Energy bounds for the spin-½ Heisenberg chain with bonds from the substitution A → AB, B → BBBA

An infinite chain has spins Sₙ of length ½ (ħ = 1). A bond of type A adds 0.5 Sₙ·Sₙ₊₁ to H, and one of type B adds Sₙ·Sₙ₊₁. The letters are those of the infinite word that A → AB, B → BBBA generates. Bound the ground-state energy per site, e.

Bounds are rounded outwards (lower ones down, upper ones up). Gaps come from the printed bounds.

The word begins ABBBBABBBABBBABBBAABBBBA. The letter counts transform by [[1, 1], [1, 3]], with leading eigenvalue 2 + √2, so A and B have frequencies (2 − √2)/2 and √2/2. Counting longer words in the substituted ones gives theirs likewise. Share each term equally among the windows of three spins that hold it. H is the sum of the windows' operators, so e is at least the mean of their lowest levels.

bonds | frequency | operator | lowest level
AA | (8 − 5√2)/14 | 0.25 S₁·S₂ + 0.25 S₂·S₃ | −0.25
AB | (3 − √2)/7 | 0.25 S₁·S₂ + 0.5 S₂·S₃ | −(3 + 2√3)/16 ≈ −0.4040
BA | (3 − √2)/7 | 0.5 S₁·S₂ + 0.25 S₂·S₃ | −(3 + 2√3)/16 ≈ −0.4040
BB | (−6 + 9√2)/14 | 0.5 S₁·S₂ + 0.5 S₂·S₃ | −0.5

So e ≥ −0.4400.

On four spins equal shares give −0.4643. Shares may depend on the word, if they still add up along the chain. These optimized and rounded ones do better:

bonds | frequency | operator | lowest level
AAB | (8 − 5√2)/14 | 0.1 S₁·S₂ + 0.4 S₂·S₃ + 0.3 S₃·S₄ | −0.4
ABA | (13 − 9√2)/14 | 0.4 S₂·S₃ | −0.3
ABB | (−1 + √2)/2 | 0.4 S₂·S₃ + 0.3 S₃·S₄ | −(7 + 2√13)/40 ≈ −0.3553
BAA | (8 − 5√2)/14 | 0.3 S₁·S₂ + 0.4 S₂·S₃ + 0.1 S₃·S₄ | −0.4
BAB | (−2 + 3√2)/14 | 0.3 S₁·S₂ + 0.5 S₂·S₃ + 0.3 S₃·S₄ | −(11 + 2√31)/40 ≈ −0.5534
BBA | (−1 + √2)/2 | 0.3 S₁·S₂ + 0.4 S₂·S₃ | −(7 + 2√13)/40 ≈ −0.3553
BBB | (1 + 2√2)/14 | 0.3 S₁·S₂ + 0.4 S₂·S₃ + 0.3 S₃·S₄ | −(5 + 2√7)/20 ≈ −0.5146

So e ≥ −0.4355.

On five spins equal shares give −0.4234. These optimized and rounded ones do better:

bonds | frequency | operator | lowest level
AABA | (13 − 9√2)/14 | 0.1 S₁·S₂ + 0.3 S₂·S₃ + 0.65 S₃·S₄ + 0.15 S₄·S₅ | −0.6021
AABB | (−5 + 4√2)/14 | 0.1 S₁·S₂ + 0.25 S₂·S₃ + 0.25 S₃·S₄ + 0.1 S₄·S₅ | −0.3276
ABAB | (13 − 9√2)/14 | 0.1 S₁·S₂ + 0.25 S₂·S₃ + 0.1 S₃·S₄ + 0.05 S₄·S₅ | −0.2450
ABBB | (−1 + √2)/2 | 0.15 S₁·S₂ + 0.5 S₂·S₃ + 0.4 S₃·S₄ + 0.2 S₄·S₅ | −0.5968
BAAB | (8 − 5√2)/14 | 0.05 S₁·S₂ + 0.05 S₂·S₃ + 0.05 S₃·S₄ + 0.05 S₄·S₅ | −0.0964
BABB | (−2 + 3√2)/14 | 0.05 S₁·S₂ + 0.1 S₂·S₃ + 0.25 S₃·S₄ + 0.1 S₄·S₅ | −0.2450
BBAA | (8 − 5√2)/14 | 0.1 S₁·S₂ + 0.2 S₂·S₃ + 0.15 S₃·S₄ + 0.05 S₄·S₅ | −0.2353
BBAB | (−15 + 12√2)/14 | 0.1 S₁·S₂ + 0.2 S₂·S₃ + 0.05 S₃·S₄ + 0.05 S₄·S₅ | −0.2024
BBBA | (−1 + √2)/2 | 0.2 S₁·S₂ + 0.4 S₂·S₃ + 0.55 S₃·S₄ + 0.2 S₄·S₅ | −0.6409
BBBB | (8 − 5√2)/14 | 0.2 S₁·S₂ + 0.3 S₂·S₃ + 0.3 S₃·S₄ + 0.2 S₄·S₅ | −0.4692

So e ≥ −0.4091.

From above, cut the chain into blocks in symmetrized ground states, so that cut bonds average to zero. For example, open blocks have ground energies −0.375 for A, −0.750 for B, −1.161 for AAB, −1.000 for ABA, −1.286 for ABB, −1.526 for BAB and −1.616 for BBB. Optimized cuts give e ≤ −0.342 for blocks of up to 2 spins, −0.373 for 4, −0.383 for 6, −0.386 for 8, −0.388 for 10, −0.3893 for 12 and −0.3904 for 14. With up to six, the main blocks are BBB (48% of the spins), ABBBB (25%) and BBBB (10%). After 5 substitutions A and B become blocks of 232 and 560 spins that tile the chain with the frequencies of A and B. On them, matrix-product states of bond dimension 16 have energies of at most −90.97 and −220.30, so the mean energy over the mean length gives e ≤ −0.3932.

In the optimized lower bounds below, each window may pass to the next any operator on their common spins, which can beat the shares printed above. A gap is the distance to −0.3932, as a fraction of |e| ≈ 0.3932.

spins | words | equal shares | gap | optimized | gap | time
3 | 4 | −0.4400 | 12% | −0.4400 | 12% | 0.2 s
4 | 7 | −0.4643 | 18% | −0.434 | 10% | 0.4 s
5 | 10 | −0.4234 | 7.7% | −0.408 | 3.8% | 0.8 s
6 | 13 | −0.433 | 10% | −0.407 | 3.5% | 2 s
7 | 17 | −0.416 | 5.8% | −0.3992 | 1.5% | 3 s
8 | 20 | −0.420 | 6.8% | −0.3987 | 1.4% | 18 s

Hence −0.3987 ≤ e ≤ −0.3932. The lower bound comes from the optimized windows of eight spins in this table, by a separate certificate that is not printed.